Building a superpotential for the attractive Hellmann potential, one function at a time

In the continuum in three dimensions, H = −½∇² + V(r) in atomic units, with V(r) = −(1 + 0.5e^(−5r))/r. Bound the lowest level E with ℓ = 0 and with ℓ = 1 by factorizing H. Errors are relative to the binding energy.

Bounds are rounded outwards (lower ones down, upper ones up). Errors come from the printed numbers, unless stated otherwise.

For ℓ = 0 and any φ(r), let A = d/dr − 1/r + φ. On reduced radial functions H = ½A†A + L, where L = V + ½(φ′ + 2φ/r − φ²), so E ≥ inf L (Barta), as A†A ≥ 0. If the solution of Au = 0 has a finite norm and energy, it gives the upper bound ⟨L⟩. Maximizing inf L is a convex problem. Of 27 candidate terms, each step adds the one that does best and can be rounded and proved in interval arithmetic, with near ties going to the shorter formula. A few of the others, picked by rank, are compared with it, using unrounded and uncertified optima. The tables give each step's bounds, L at a few radii, and the time to round and prove the lower bound. Errors are measured from the middle of the node count's interval.

1. Alone, 1/(5 + r) leaves an error of 20%. Using e^(−0.2r) instead would make it 1.1 times as large, and using 1/√r instead would make it 3.7 times as large. With φ = 7.5/(5 + r), L = −1/r + 7.5/(r(5 + r)) − 31.875/(5 + r)² − 0.5e^(−5r)/r ≥ −0.658, tightest at r ≈ 1.3. Here u = r (5 + r)^(−15/2).
2. Adding r e^(−2r) removes 78% of the error. That gain would be 93% as large with r/(0.25 + r²), 37% with 1/(0.5 + r) and 2.9% with a constant. With φ = 7.5/(5 + r) − 0.99r e^(−2r), L = −1/r + 7.5/(r(5 + r)) − 31.875/(5 + r)² − 1.485e^(−2r) + 0.99r e^(−2r) + 7.425r e^(−2r)/(5 + r) − 0.49005r²e^(−4r) − 0.5e^(−5r)/r ≥ −0.572, tightest at r ≈ 0.11 and 1.7. Here u = r (5 + r)^(−15/2) exp(−0.2475e^(−2r) − 0.495r e^(−2r)).
3. Adding r e^(−r) removes 41% of the error. That gain would be 101% as large with r e^(−0.25r²) (a longer formula, which leaves nearly the same error), 64% with 1/(1 + r) and 31% with 1/r. With φ = 7.5/(5 + r) − 0.8r e^(−2r) − 0.12r e^(−r), L = −1/r + 7.5/(r(5 + r)) − 31.875/(5 + r)² − 0.18e^(−r) + 0.06r e^(−r) + 0.9r e^(−r)/(5 + r) − 1.2e^(−2r) + 0.8r e^(−2r) − 0.0072r²e^(−2r) + 6r e^(−2r)/(5 + r) − 0.096r²e^(−3r) − 0.32r²e^(−4r) − 0.5e^(−5r)/r ≥ −0.562, tightest at r ≈ 0.41 and 1.4.
4. Adding e^(−0.2r) removes 63% of the error. That gain would be 91% as large with r/√(1 + r²). With φ = 17/(5 + r) − 0.6r e^(−2r) − 0.226r e^(−r) − 1.9e^(−0.2r), φ′ = −17/(5 + r)² + 0.6(2r − 1)e^(−2r) + 0.226(r − 1)e^(−r) + 0.38e^(−0.2r) and L ≥ −0.5531, tightest at r ≈ 0.62 and 2.0.
5. Adding r/(1 + r²) removes 76% of the error. That gain would be 92% as large with r e^(−r²). With φ = 15.4/(5 + r) − 0.666r e^(−2r) − 0.56r e^(−r) − 1.58e^(−0.2r) + 0.2645r/(1 + r²), φ′ = −15.4/(5 + r)² + 0.666(2r − 1)e^(−2r) + 0.56(r − 1)e^(−r) + 0.316e^(−0.2r) − 0.2645(1 + r)(r − 1)/(1 + r²)² and L ≥ −0.5491, tightest at r ≈ 0.27, 0.86 and 2.2.

A validated node count gives −0.5478644 < E < −0.5478643.
step | lower | error | upper | error | L(0.1) | L(0.59) | L(1.2) | L(2.2) | L(4) | time
1 | −0.658 | 20% | −0.5388 | 1.7% | 0.448 | −0.485 | −0.656 | −0.596 | −0.435 | 10 ms
2 | −0.572 | 4.4% | −0.5455 | 0.43% | −0.571 | −0.537 | −0.558 | −0.560 | −0.433 | 40 ms
3 | −0.562 | 2.6% | −0.5447 | 0.58% | −0.517 | −0.559 | −0.561 | −0.543 | −0.425 | 70 ms
4 | −0.5531 | 0.96% | −0.547813 | 0.0094% | −0.4298 | −0.5530 | −0.5495 | −0.5523 | −0.5262 | 0.1 s
5 | −0.5491 | 0.23% | −0.547831 | 0.0061% | −0.5414 | −0.5483 | −0.5483 | −0.5490 | −0.5311 | 0.2 s

Refitting without one term multiplies the final unrounded error by 11 (1/(5 + r)), 28 (r e^(−2r)), 7.2 (r e^(−r)), 5.5 (e^(−0.2r)) and 4.6 (r/(1 + r²)). At step 3 the dual optimum (uncertified), the lowest-energy distribution that these terms can't rule out, puts probabilities 0.25 and 0.75 at r ≈ 0.420 and 1.42. Its ⟨r⟩ ≈ 1.17 and ⟨V⟩ ≈ −1.16 compare with the true 1.38 and −1.17.

For ℓ = 1, L = V + ½(φ′ + 4φ/r − φ²).

1. Alone, e^(−0.05r) leaves an error of 22%. Using 1/(20 + r) instead would make it about the same, and using 1/√r instead would make it 1.4 times as large. With φ = 0.75e^(−0.05r), L = −1/r + 1.5e^(−0.05r)/r − 0.01875e^(−0.05r) − 0.28125e^(−0.1r) − 0.5e^(−5r)/r ≥ −0.152, tightest at r ≈ 5.1.
2. Adding r e^(−0.5r) removes 87% of the error. That gain would be 96% as large with r/(4 + r²). With φ = 0.75e^(−0.05r) − 0.197r e^(−0.5r), L = −1/r + 1.5e^(−0.05r)/r − 0.01875e^(−0.05r) − 0.28125e^(−0.1r) − 0.4925e^(−0.5r) + 0.04925r e^(−0.5r) + 0.14775r e^(−0.55r) − 0.0194045r²e^(−r) − 0.5e^(−5r)/r ≥ −0.1286, tightest at r ≈ 2.5 and 6.2.
3. Adding r/(1 + r²) removes 23% of the error. That gain would be 51% as large with r e^(−r²). With φ = 0.75e^(−0.05r) − 0.14r e^(−0.5r) − 0.168r/(1 + r²), φ′ = −0.0375e^(−0.05r) + 0.07(r − 2)e^(−0.5r) + 0.168(1 + r)(r − 1)/(1 + r²)² and L ≥ −0.1278, tightest at r ≈ 2.0 and 5.6.

A validated node count gives −0.12510 < E < −0.12509.
step | lower | error | upper | error | L(1) | L(2.8) | L(4.7) | L(7.3) | L(10) | time
1 | −0.152 | 22% | u ∉ L² | – | 0.151 | −0.120 | −0.151 | −0.143 | −0.124 | 20 ms
2 | −0.1286 | 2.8% | u ∉ L² | – | −0.0396 | −0.1283 | −0.1275 | −0.1276 | −0.1179 | 40 ms
3 | −0.1278 | 2.2% | u ∉ L² | – | −0.1017 | −0.1266 | −0.1272 | −0.1257 | −0.1149 | 80 ms